Ising model on the stacked triangular lattice, with J₁, J₂, J₃, J₃′ and h

The infinite stacked triangular lattice consists of the integer points (x, y, z), with metric R² = x² + xy + y² + 2z². Each site has a spin σ = ±1, and H = Σ J σᵢσⱼ − Σ h σᵢ, counting each pair once, with couplings labelled by symmetry class.

class | R² | example | pairs per site
1 | 1 | (0,0,0) to (1,0,0) | 3
2 | 2 | (0,0,0) to (0,0,1) | 1
3 | 3 | (0,0,0) to (1,0,1), Δz = ±1 | 6
3′ | 3 | (0,0,0) to (1,1,0), Δz = 0 | 3

Bound the ground-state energy per site, E₀, for (J₁, J₂, J₃, J₃′, h) = (3, 1, −2, −2, 5), (3, 1, 1, −1, 3), (8, 5, 4, −7, 102), (4, 2, −1, 1, 17), (5, 4, 2, 3, 8) and (5, 4, 2, 2, 23).

With spatial averages M = ⟨σ⟩ and C = ⟨σᵢσⱼ⟩, the energy per site is E = 3J₁C₁ + J₂C₂ + 6J₃C₃ + 3J₃′C₃′ − hM. An inequality that holds in every state of a small cluster can be averaged over all the cluster's symmetry images. That makes it a linear constraint on these moments in any configuration, periodic or not. Below, a, b, c, … are the values on a cluster's sites, in order, and brackets give the classes of their pairs. Each step adds a constraint that the last optimum violates, and minimizes E again. The steps were picked from a wider search, with the final certificate known.

For (3, 1, −2, −2, 5), E = −5M + 9C₁ + C₂ − 12C₃ − 6C₃′. Term by term, E ≥ −33 at the moments (M, C₁, C₂, C₃, C₃′) = (1, −1, −1, 1, 1).
On the pair a (0,0,0), b (1,0,0) [in class 1], L₁ = ⟨(1−a)(1−b)⟩ = 1 − 2M + C₁ ≥ 0. It was −2 at the last optimum; now linear programming gives E ≥ −28 at (0, −1, −1, 1, 1).
On the triangle a (0,0,0), b (0,1,0), c (1,0,1) [ab in class 1; ac, bc in 3], ⟨(a+b−c)²⟩ = 3 + 2C₁ − 4C₃ ≥ 1, as the sum is odd, so L₂ = 1 + C₁ − 2C₃ ≥ 0. It was −2; now E ≥ −16 at (0, −1, −1, 0, 1).
On (0,0,0), (1,0,0), (0,1,0) [all pairs in class 1], (a+b+c)² ≥ 1 gives L₃ = 1 + 3C₁ ≥ 0. It was −2; now E ≥ −47/3 at (1/3, −1/3, −1, 1/3, 1).
On (0,0,0), (0,0,1) [in class 2], L₄ = ⟨(1−a)(1−b)⟩ = 1 − 2M + C₂ ≥ 0. It was −2/3; now E ≥ −15 at (1/3, −1/3, −1/3, 1/3, 1).
The certificate is E + 15 = (3/2)L₁ + 6L₂ + (1/2)L₃ + L₄ + 6(1 − C₃′), in which no term is negative. From above, a search of periodic cells suggests σ = −1 only where x − y − z ≡ 0 mod 3 (3-site cell). Per cell 6 of 9, 2 of 3, 6 of 18 and 0 of 9 pairs are antiparallel, which matches the optimum, so E₀ = −15.
Relative to the ordering energy (a uniformly random configuration’s energy minus this one’s), 15, the gap went 120%, 87%, 6.7%, 4.4%, 0, and dropping one constraint reopens it to 13% (L₁), 53% (L₂), 6.7% (L₃) or 4.4% (L₄). For general couplings the multipliers are (h − 2J₂)/2 on L₁, −3J₃ on L₂, (6J₁ + 2J₂ + 6J₃ − h)/6 on L₃, J₂ on L₄ and −3J₃′ on (1 − C₃′). Varying h alone, the proof holds for 2 ≤ h ≤ 8. Below 2 the structure is beaten by σ = −1 only where 2x − 2y + 3z ≡ 0, 1, 2 mod 6 (6-site cell), with moments (0, −1/3, −1, 1/3, 1). Above 8 it is beaten by σ = +1 everywhere, with moments (1, 1, 1, 1, 1).

For (3, 1, 1, −1, 3), E = −3M + 9C₁ + C₂ + 6C₃ − 3C₃′. With L₁ to L₄, E ≥ −40/3 at (1/3, −1/3, −1/3, −1, 1).
On (0,0,0), (1,0,1) [in class 3], L₅ = ⟨(1−a)(1−b)⟩ = 1 − 2M + C₃ ≥ 0. It was −2/3; now E ≥ −13 at (0, −1/3, −1, −1, 1).
On the sites of L₂, (a+b+c)² ≥ 1 gives L₆ = 1 + C₁ + 2C₃ ≥ 0. It was −4/3; now E ≥ −28/3 at (1/3, −1/3, −1/3, −1/3, 1).
On the tetrahedron a (0,0,0), b (0,1,0), c (0,0,1), d (1,0,1) [ab, cd in 1; ac in 2; ad, bc, bd in 3], ⟨(a+b+c+d−1)²⟩ = 5 − 8M + 4C₁ + 2C₂ + 6C₃ ≥ 1, so L₇ = 2 − 4M + 2C₁ + C₂ + 3C₃ ≥ 0. It was −4/3; now E ≥ −17/2 at (−1/6, −1/3, −1, −1/3, 1).
On the rectangle a (0,0,0), b (1,0,0), c (0,0,1), d (1,0,1) [ab, cd in 1; ac, bd in 2; ad, bc in 3], ⟨(a+b+c+d−1)²⟩ = 5 − 8M + 4C₁ + 4C₂ + 4C₃ ≥ 1, so L₈ = 1 − 2M + C₁ + C₂ + C₃ ≥ 0. It was −1/3; now E ≥ −25/3 at (0, −1/3, −1/3, −1/3, 1).
On a (0,0,0), b (1,0,0), c (0,1,0), d (0,0,1), e (1,0,1) [ab, ac, bc, de in 1; ad, be in 2; ae, bd, cd, ce in 3], ⟨(a+b+2c+d+e−1)²⟩ = 9 − 12M + 12C₁ + 4C₂ + 12C₃ ≥ 1, so L₉ = 2 − 3M + 3C₁ + C₂ + 3C₃ ≥ 0. It was −1/3; now E ≥ −8 at (1/3, −1/3, 1, −1/3, 1).
The certificate is E + 8 = (3/2)L₃ + (3/2)L₆ + L₉ + 3(1 − C₃′). Take σ = −1 only where x − y ≡ 0 mod 3 (3-site cell). Per cell 6 of 9, 0 of 3, 12 of 18 and 0 of 9 pairs are antiparallel, which matches the optimum, so E₀ = −8.
Relative to the ordering energy, 8, the gap went 67%, 63%, 17%, 6.3%, 4.2%, 0, and dropping one constraint reopens it to 38% (L₃), 25% (L₆) or 4.2% (L₉). The simpler choice of σ = −1 only where y ≡ 0 mod 2 (2-site cell) has moments (0, −1/3, 1, −1/3, −1/3), so the certificate's nonzero terms are L₉ = 1 and 1 − C₃′ = 4/3, and it lies 1 + 3·(4/3) = 5 above the lower bound.

For (8, 5, 4, −7, 102), E = −102M + 24C₁ + 5C₂ + 24C₃ − 21C₃′. With L₁ to L₉, E ≥ −72 at (1/2, 0, 0, 0, 1).
On the sites of L₉, ⟨(a+b+c+d+e−2)²⟩ = 9 − 20M + 8C₁ + 4C₂ + 8C₃ ≥ 1, so L₁₀ = 2 − 5M + 2C₁ + C₂ + 2C₃ ≥ 0. It was −1/2; now E ≥ −358/5 at (3/5, 1/5, 1/5, 1/5, 1).
On a (0,0,0), b (1,0,0), c (0,1,0), d (0,0,1), e (1,0,1), f (0,1,1) [ab, ac, bc, de, df, ef in 1; ad, be, cf in 2; ae, af, bd, bf, cd, ce in 3], ⟨(a+b+c+d+e+f−3)²⟩ = 15 − 36M + 12C₁ + 6C₂ + 12C₃ ≥ 1, so L₁₁ = 7 − 18M + 6C₁ + 3C₂ + 6C₃ ≥ 0. It was −4/5; now E ≥ −214/3 at (2/3, 1/3, 1/3, 1/3, 1).
The certificate is E + 214/3 = 22L₁ + 4L₄ + 22L₅ + (1/3)L₁₁ + 21(1 − C₃′). Take σ = −1 only where 2x − 2y + 3z ≡ 0 mod 6 (6-site cell). Per cell 6 of 18, 2 of 6, 12 of 36 and 0 of 18 pairs are antiparallel, which matches the optimum, so E₀ = −214/3.
Relative to the ordering energy, 214/3, the gap went 0.93%, 0.37%, 0, and dropping one constraint reopens it to 11% (L₁), 7.5% (L₄), 21% (L₅) or 0.37% (L₁₁). As C₁ = 1/3 − (1/2)L₄ − L₅ + (1/6)L₁₁, any configuration within ε of E₀ has 1/3 − (1/8)ε ≤ C₁ ≤ 1/3 + (1/2)ε.

For (4, 2, −1, 1, 17), E = −17M + 12C₁ + 2C₂ − 6C₃ + 3C₃′. With L₁ to L₁₁, E ≥ −46/3 at (1/3, −1/3, −1/3, 1/3, −1).
On (2,0,0), (0,1,0), (1,2,0) [all pairs in class 3′], (a+b+c)² ≥ 1 gives L₁₂ = 1 + 3C₃′ ≥ 0. It was −2; now E ≥ −40/3 at (1/3, −1/3, −1/3, 1/3, −1/3).
On the tetrahedron a (0,0,0), b (0,1,0), c (1,1,0), d (1,0,1) [ab, bc in 1; ad, bd, cd in 3; ac in 3′], ⟨(a+b+c−d−1)²⟩ = 5 − 4M + 4C₁ − 6C₃ + 2C₃′ ≥ 1, so L₁₃ = 2 − 2M + 2C₁ − 3C₃ + C₃′ ≥ 0. It was −2/3; now E ≥ −34/3 at (1/3, −1/3, −1/3, 1/3, 1/3).
On the rhombus a (0,0,0), b (1,0,0), c (0,1,0), d (1,1,0) [ab, ac, bc, bd, cd in 1; ad in 3′], ⟨(a+b+c+d−1)²⟩ = 5 − 8M + 10C₁ + 2C₃′ ≥ 1, so L₁₄ = 2 − 4M + 5C₁ + C₃′ ≥ 0. It was −2/3; now E ≥ −74/7 at (3/7, −1/7, −1/7, 3/7, 3/7).
On a (0,0,0), b (1,0,0), c (0,1,0), d (1,1,0), e (1,0,1), f (0,1,1) [ab, ac, bc, bd, cd, ef in 1; be, cf in 2; ae, af, bf, ce, de, df in 3; ad in 3′], ⟨(a+b+c+d−e−f−1)²⟩ = 7 − 4M + 12C₁ − 4C₂ − 12C₃ + 2C₃′ ≥ 1, so L₁₅ = 3 − 2M + 6C₁ − 2C₂ − 6C₃ + C₃′ ≥ 0. It was −4/7; now E ≥ −21/2 at (1/2, 0, 0, 1/3, 0).
The certificate is E + 21/2 = (17/8)L₁ + (9/4)L₄ + (7/4)L₁₃ + (9/8)L₁₄ + (1/8)L₁₅. Take σ = −1 only at (0,0,0), with periods (1,0,1), (1,0,−1), (0,2,0) (4-site cell). Per cell 6 of 12, 2 of 4, 8 of 24 and 6 of 12 pairs are antiparallel, which matches the optimum, so E₀ = −21/2.
Relative to the ordering energy, 21/2, the gap went 46%, 27%, 7.9%, 0.68%, 0, and dropping one constraint reopens it to 4.8% (L₄), 3.7% (L₁₃), 5.2% (L₁₄) or 0.68% (L₁₅). Dropping just L₁ costs nothing. For general couplings the multipliers are (8J₃ + 6J₃′ + 7h − 18J₁ − 14J₂)/8 on L₁, (6J₁ + 6J₂ − 8J₃ − 18J₃′ − h)/4 on L₄, (18J₃′ + h − 6J₁ − 2J₂)/4 on L₁₃, (6J₁ + 2J₂ + 8J₃ + 6J₃′ − h)/8 on L₁₄ and (6J₁ + 2J₂ − 8J₃ − 18J₃′ − h)/8 on L₁₅. Varying h alone, the proof holds for 102/7 ≤ h ≤ 18.

For (5, 4, 2, 3, 8), E = −8M + 15C₁ + 4C₂ + 12C₃ + 9C₃′. With L₁ to L₁₅, E ≥ −40/3 at (−1/3, −1/3, −1, −1/3, −1/3).
On a (1,−1,0), b (0,0,0), c (1,0,0), d (2,0,0), e (0,1,0), f (1,1,0), g (0,0,1), k (1,0,1), l (2,0,1), m (0,1,1), o (1,1,1), add these lines, whose means follow the arrows:
  −(a + b + d + f + g + k + m + o) − 2(c + e) → −12M
  4ce + 3mo + 2(ac + bc + be + cd + cf + ef + lo) + ab + df + gk + gm + km + ko → 27C₁
  3fo + 2(ck + em) + bg → 8C₂
  3fm + 2(cg + cm + co + eg + ek + eo + fl) + ag + ak + bk + bm + dk + do + fk → 24C₃
  2(ae + de + lm) + ad + bf + go → 9C₃′
  bd − af → 0, in a further class 4, with R² = 4
  bo + dm + fg − am − 2al → 0, in a further class 5, with R² = 5
  dg − ao → 0, in a further class 6, with R² = 6
Over 2¹¹ states the least sum is −12, so L₁₆ = 12 − 12M + 27C₁ + 8C₂ + 24C₃ + 9C₃′ ≥ 0. It was −12; now E ≥ −472/57 at (20/57, −1/19, 9/19, −17/57, −1/3).
On the centred triangle a (1,−1,0), b (−1,0,0), c (0,0,0), d (0,1,0) [ac, bc, cd in 1; ab, ad, bd in 3′], ⟨(a+b+c+d−1)²⟩ = 5 − 8M + 6C₁ + 6C₃′ ≥ 1, so L₁₇ = 2 − 4M + 3C₁ + 3C₃′ ≥ 0. It was −32/57; now E ≥ −8 at (4/13, 1/13, 0, −4/13, −1/3).
The certificate is E + 8 = L₁₂ + (1/2)L₁₆ + (1/2)L₁₇. Take σ = −1 only where y ≡ 0 mod 2 (2-site cell). Per cell 4 of 6, 0 of 2, 8 of 12 and 4 of 6 pairs are antiparallel, and the moments are (0, −1/3, 1, −1/3, −1/3), so E₀ = −8.
Relative to the ordering energy, 8, the gap went 67%, 3.5%, 0, and dropping one constraint reopens it to 25% (L₁₂), 67% (L₁₆) or 3.5% (L₁₇). The simpler choice of σ = +1 everywhere has moments (1, 1, 1, 1, 1), so the certificate's nonzero terms are L₁₂ = 4, L₁₆ = 68 and L₁₇ = 4, and it lies 4 + (1/2)·68 + (1/2)·4 = 40 above the lower bound.

For (5, 4, 2, 2, 23), E = −23M + 15C₁ + 4C₂ + 12C₃ + 6C₃′. With L₁ to L₁₇, E ≥ −59/5 at (8/25, −3/25, 12/25, −8/25, −3/25).
On the sites of L₁₆, add:
  −a − 2l − 3(b + d + g) − 5(f + k + m + o) − 6(c + e) → −44M
  4ce + 3(km + ko + mo) + 2(ac + bc + be + cd + cf + ef + kl + lo) + ab + df + gk + gm → 33C₁
  3fo + 2(ck + em) + bg → 8C₂
  3(fk + fm) + 2(cg + cm + co + eg + ek + eo + fl) + ag + bk + bm + dk + do − ak → 24C₃
  2(ae + de + lm) + ad + bf + go → 9C₃′
  bd − af → 0, in class 4
  bo + dm + fg − am − 2al → 0, in class 5
  dg − ao → 0, in class 6
Over 2¹¹ states the least sum is −18, so L₁₈ = 18 − 44M + 33C₁ + 8C₂ + 24C₃ + 9C₃′ ≥ 0. It was −124/25; now E ≥ −524/51 at (1/3, 5/17, −13/51, −1/3, −1/3).
On a (2,−1,0), b (0,0,0), c (1,0,0), d (2,0,0), e (3,0,0), f (0,1,0), g (1,1,0), k (2,1,0), l (−1,2,0), m (0,2,0), o (1,2,0), p (2,2,0), r (0,3,0), s (1,0,1), t (2,0,1), u (0,1,1), v (2,1,1), w (0,2,1), β (1,2,1), add:
  −3(a + b + e + l + p + r) − 4(c + d + f + k + m + o + s + t + u + v + w + β) − 10g → −76M
  2(cg + dg + fg + gk + gm + go) + ac + ad + bc + bf + cd + cf + de + dk + ek + fl + fm + ko + kp + lm + mo + mr + op + or + st + su + tv + uw + vβ + wβ → 36C₁
  2(cs + dt + fu + kv + mw + oβ) → 12C₂
  2(gs + gt + gu + gv + gw + gβ) + as + at + bs + bu + ct + cu + ds + dv + et + ev + fs + fw + kt + kβ + lu + lw + mu + mβ + ov + ow + pv + pβ + rw + rβ → 36C₃
  ab + ae + ag + bg + bl + ck + cm + df + do + eg + ep + fo + gl + gp + gr + km + lr + pr + sv + sw + tu + tβ + uβ + vw → 24C₃′
Over 2¹⁹ states the least sum is −32, so L₁₉ = 8 − 19M + 9C₁ + 3C₂ + 9C₃ + 6C₃′ ≥ 0. It was −74/51; now E ≥ −791/82 at (15/82, −1/41, −87/164, −13/164, −1/3).
On a (1,0,0), b (2,0,0), c (0,1,0), d (1,1,0), e (2,1,0), f (0,2,0), g (1,2,0), k (1,0,1), l (2,0,1), m (0,1,1), o (1,1,1), p (2,1,1), r (0,2,1), s (1,2,1), add:
  −9(a + b + c + e + f + g + k + l + m + p + r + s) − 18(d + o) → −144M
  7(ad + bd + cd + de + df + dg + ko + lo + mo + op + or + os) + 4(ab + ac + be + cf + eg + fg + kl + km + lp + mr + ps + rs) → 132C₁
  8do + 4(ak + bl + cm + ep + fr + gs) → 32C₂
  4(al + am + ao + bk + bo + bp + ck + co + cr + dk + dl + dm + dp + dr + ds + el + eo + es + fm + fo + fs + go + gp + gr) → 96C₃
  3(ae + af + bc + bg + cg + ef + kp + kr + lm + ls + ms + pr) → 36C₃′
Over 2¹⁴ states the least sum is −64, so L₂₀ = 16 − 36M + 33C₁ + 8C₂ + 24C₃ + 9C₃′ ≥ 0. It was −22/41; now E ≥ −77/8 at (1/4, −1/24, −1/2, 1/24, −7/24).
The certificate is E + 77/8 = (1/16)L₁₇ + (1/4)L₁₈ + (1/2)L₁₉ + (1/16)L₂₀. Take σ = −1 only at (0,0,0), (1,0,0), (1,1,1), with periods (2,0,0), (0,2,0), (0,0,2) (8-site cell). Per cell 14 of 24, 6 of 8, 20 of 48 and 14 of 24 pairs are antiparallel, and the moments are (1/4, −1/6, −1/2, 1/6, −1/6), so −77/8 ≤ E₀ ≤ −37/4. The gap, (1/2)·(3/4) = 3/8, comes from L₁₉ = 3/4. The search did not close it.
Relative to the ordering energy, 37/4, the gap went 28%, 11%, 4.3%, 4.1%, and dropping one constraint widens it to 4.2% (L₁₇), 7.5% (L₁₈), 11% (L₁₉) or 4.3% (L₂₀). The simpler choice of σ = −1 only where y − z ≡ 0 mod 3 (3-site cell) has moments (1/3, 1/9, −1/3, 1/9, −1/3), so the certificate's nonzero terms are L₁₈ = 4, L₁₉ = 2/3 and L₂₀ = 14/3, and it lies (1/4)·4 + (1/2)·(2/3) + (1/16)·(14/3) = 13/8 above the lower bound.

The searches whose results were kept took 4 s.